Ground-state energy in 24 dimensions of jellium with the logarithmic repulsion −ln r

Identical classical particles lie in 24 dimensions at mean density 1, with the pair energy v(r) = −ln r. A uniform neutralizing background removes the k = 0 Fourier component. Bound e₀, the infimum of the energy per particle e over all periodic configurations, with any cell and any number of particles in it.

Bounds are rounded outwards (lower ones down, upper ones up). Gaps come from the printed bounds, and shares of the slack are rounded so that they add up.

The potential is a mixture of Gaussians, v = ∫ exp(−τr²) dμ with dμ = dτ/(2τ), up to a constant. Each is positive and has a positive transform, so it contributes at least the larger of 0 and [(π/τ)¹² − 1]/2, before the background is subtracted. So split v at τ = π into the narrow part s = ½E₁(πr²) and the wide part w, with ŵ(k) = ∫₀^π (π/τ)¹² exp(−π²k²/τ) dμ. Poisson summation gives
e = b + ½ Σ n s(r) + ½ Σ m ŵ(k),
where n is the mean number of partners at distance r, m ≥ 0 is the Bragg intensity at |k| > 0 (1 for each reciprocal vector of a lattice), and transforms use exp(−2πik·x). Both sums are nonnegative, as in Onsager's argument, so e₀ ≥ b = [−ŝ(0) − w(0)]/2 ≈ (−0.041667 − 0.860973)/2, which rounds down to −0.451320.

Crystals, with both sums taken over all shells and their tails bounded:
crystal | first two r (n) | ½ Σ n s | first two k (m) | ½ Σ m ŵ | e, at most
Leech | 2 (196560), 2.449 (1.68×10⁷) | 0.01412 | 2 (196560), 2.449 (1.68×10⁷) | 0.05360 | −0.38360
D₂₄⁺ | 1.414 (1104), 2 (170064) | 0.08431 | 1.414 (1104), 2 (170064) | 2.87762 | 2.51061
D₂₄* | 1.029 (48), 1.456 (1104) | 0.174390 | 1.374 (1104), 1.943 (170064) | 5.821982 | 5.54506
D₂₄ | 1.374 (1104), 1.943 (170064) | 0.13337 | 1.029 (48), 1.456 (1104) | 260.61143 | 260.29348
ℤ²⁴ | 1 (48), 1.414 (1104) | 0.24928 | 1 (48), 1.414 (1104) | 521.32728 | 521.12524

The sums can't both be small. For any radial Schwartz function g, Σ n g(r) − Σ m ĝ(k) = ĝ(0) − g(0), so g ≤ s and ĝ ≥ −ŵ give Cohn and Kumar's bound e₀ ≥ b + [ĝ(0) − g(0)]/2. One shell, the same in r and k, satisfies this identity for every cubic in x = πr² times e⁻ˣ if x² − 21x + 91 = 0 and n = m = eˣ/((1/6)x − 1). The larger root is x = 14.89, so r = 2.1769 and n = 1972000. A cubic can thus gain at most (1972000/2)(1.081×10⁻⁸ + 3.238×10⁻⁸), which rounds up to 0.0426. With x = πr² and y = πk², the transform takes x, x², x³ times e⁻ˣ to 12 − y, 156 − 26y + y², 2184 − 546y + 42y² − y³ times e⁻ʸ. So
g = (−0.0846 − 0.01x + 0.0031x² − 0.000128x³) e⁻ˣ has
ĝ = (−0.000552 − 0.000712y − 0.002276y² + 0.000128y³) e⁻ʸ.
Interval arithmetic proves both inequalities for this pair, which gains 0.042024: e₀ ≥ −0.410.

Optimized polynomials, verified in the same way. Gaps are relative to the unit coupling. The shells (uncertified) are the first with a weight over 0.001 in the relaxed optimum, the cheapest n, m ≥ 0 that obey Poisson's formula to that degree. No configuration need have them.
degree | r (n) | k (m) | lower bound | gap | seconds
3 | 2.177 (1.97×10⁶) | 2.177 (1.97×10⁶) | −0.4088 | 2.5% | 0.06
7 | 2.073 (5.25×10⁵), 2.66 (1.70×10⁸) | 2.073 (5.25×10⁵), 2.66 (1.70×10⁸) | −0.3943 | 1.1% | 0.09
11 | 2.033 (3.07×10⁵), 2.543 (4.85×10⁷) | 2.033 (3.07×10⁵), 2.543 (4.85×10⁷) | −0.38837 | 0.48% | 0.08
19 | 2.007 (216714), 2.471 (2.15×10⁷) | 2.007 (216714), 2.471 (2.15×10⁷) | −0.38469 | 0.11% | 0.1
Degree 31 gave no better verified bound. So −0.38469 ≤ e₀ ≤ −0.38360. Cohn, Kumar, Miller, Radchenko and Viazovska proved the Leech lattice optimal for every Gaussian, so it is the true ground state here.

On the Leech crystal, the slack n (s − g)/2 or m (ŵ + ĝ)/2 of the last g is shared as 1.3% at r = 2, 3.9% at r = 2.449, 8.9% at r = 2.828, 2.4% at k = 2, 5.0% at k = 2.449, 10.1% at k = 2.828 and 68.4% farther out.

With the g of degree 19, Σ n (s − g) is at most twice the gap of 0.00109 in any configuration at least as good as the best crystal here. For r ≤ 1.6, s − g ≥ 3.4×10⁻⁵, so a particle averages at most 65 partners there, where an ideal gas has 153.